One electron on the bare nuclei of CH₂O₂S (SMILES O=C(O)S)

The 6 nuclei of CH₂O₂S are fixed by this idealized Z-matrix, in bohr and degrees:
O1
C2 O1 2.3
O3 C2 2.55 O1 120
S4 C2 3.3 O1 122 O3 180
H5 O3 1.85 C2 104 O1 0
H6 S4 2.55 C2 95 O1 0
One nonrelativistic electron in ℝ³ has H = −½Δ − Σ Zᵢ/rᵢ in atomic units. We enclose the deepest levels of this ion, CH₂O₂S³⁹⁺.

Bounds are rounded outwards (lower ones down, upper ones up). Percentages come from the printed numbers.

Near a nucleus Z, the other 5 attract by Φ + U₁ + U₂ + …, where the multipole Uₗ has the angular mean square (Mₗrˡ)²/(2l+1), so M₁ is the field. Its 1s level should be near e = −Z²/2 − Φ. Distances are shown rounded, but all sums use them unrounded.
S4: Φ = 8/4.92 + 6/3.3 + 8/5.03 + 1/6.55 + 1/2.55 ≈ 5.579, so e ≈ −133.579. The fields, 0.55 from C2, 0.33 from O1, 0.32 from O3, 0.15 from H6 and 1 more, combine to M₁ = 1.15; M₂ = 0.247 and M₃ = 0.071.

Cutting space into disjoint balls and their exterior, with Neumann conditions, lowers every level. For a nucleus alone in a ball of radius d, the slopes of hydrogen's regular s and p solutions at Zd give floors, in units of Z²: S (d = 1) has its first two levels above −0.501×256 and −0.126×256; O (d = 0.6) has no level under −0.509×64; C (d = 0.7) has no level under −0.522×36; H (d = 0.5) has no level under −3.056. In O1's ball the others attract by at most Σ Z/(distance − 0.6) ≈ 6/1.7 + 8/3.60 + 16/4.32 + 1/3.55 + 1/4.18, which rounds up to 10.0. The exterior's potential is harmonic, so it is lowest on some ball's surface. For each ball, here are that attraction, the floors under its first two levels, and the floor under the potential on its surface.
ball | others | first | second | surface
O1 | 10.0 | −42.6 | – | −23.4
C2 | 16.2 | −35.0 | – | −24.8
O3 | 9.9 | −42.5 | – | −23.3
S4 | 7.5 | −135.8 | −39.8 | −23.5
H5 (the worst H) | 13.0 | −16.1 | – | −15.0
So at most one level lies under ρ = −42.6, set by O1's first level, and the ground energy is at least −135.8, against −800 for the united atom. The balls tried give no ρ a full hartree above the 1s levels of C and O, so those aren't enclosed.

With that count, Temple's lower bound lies about σ²/(−42.6 − e) under the energy of a trial function with variance σ². A plain 1s has σ² ≈ M₁²/Z² + 9M₂²/2Z⁴ + 45M₃²/Z⁶. The factor 1 + Σ Uₗ(1/(lZ²) + r/((l+1)Z)), over l ≤ L, cancels those multipoles and gains about 9M₁²/4Z⁴ + 15M₂²/2Z⁶ + 525M₃²/8Z⁸.
S4: σ² ≈ 1.15²/256 + 0.247²/14564 + 0.071²/372827 ≈ 0.0052, and with every remainder bounded it is at most 0.0053, costing 0.0053/91.0 = 5.8×10⁻⁵. Polarizing gains 4.5×10⁻⁵ + 2.7×10⁻⁸ + 7.7×10⁻¹¹, and leaves σ² ≤ 4.6×10⁻⁶, 3.0×10⁻⁸, 1.6×10⁻⁸ for L = 1, 2, 3.

Temple's and Ritz's bounds take 60 ms of interval arithmetic. The table has the level's enclosure without polarization, its widths before rounding as L grows, and the best enclosure.
level | near | L=0 | widths at L=1, 2, 3 | best | width/Φ
1 | S4 | [−133.579272, −133.579213] | 5×10⁻⁸, 3×10⁻¹⁰, 2×10⁻¹⁰ | [−133.579259748, −133.579259747] | 2×10⁻⁸%

To more digits S4's e is in [−133.5792140, −133.5792139], so level 1 lies between 4.57×10⁻⁵ and 4.59×10⁻⁵ below it. The balls' −135.8 was 1.7% too low.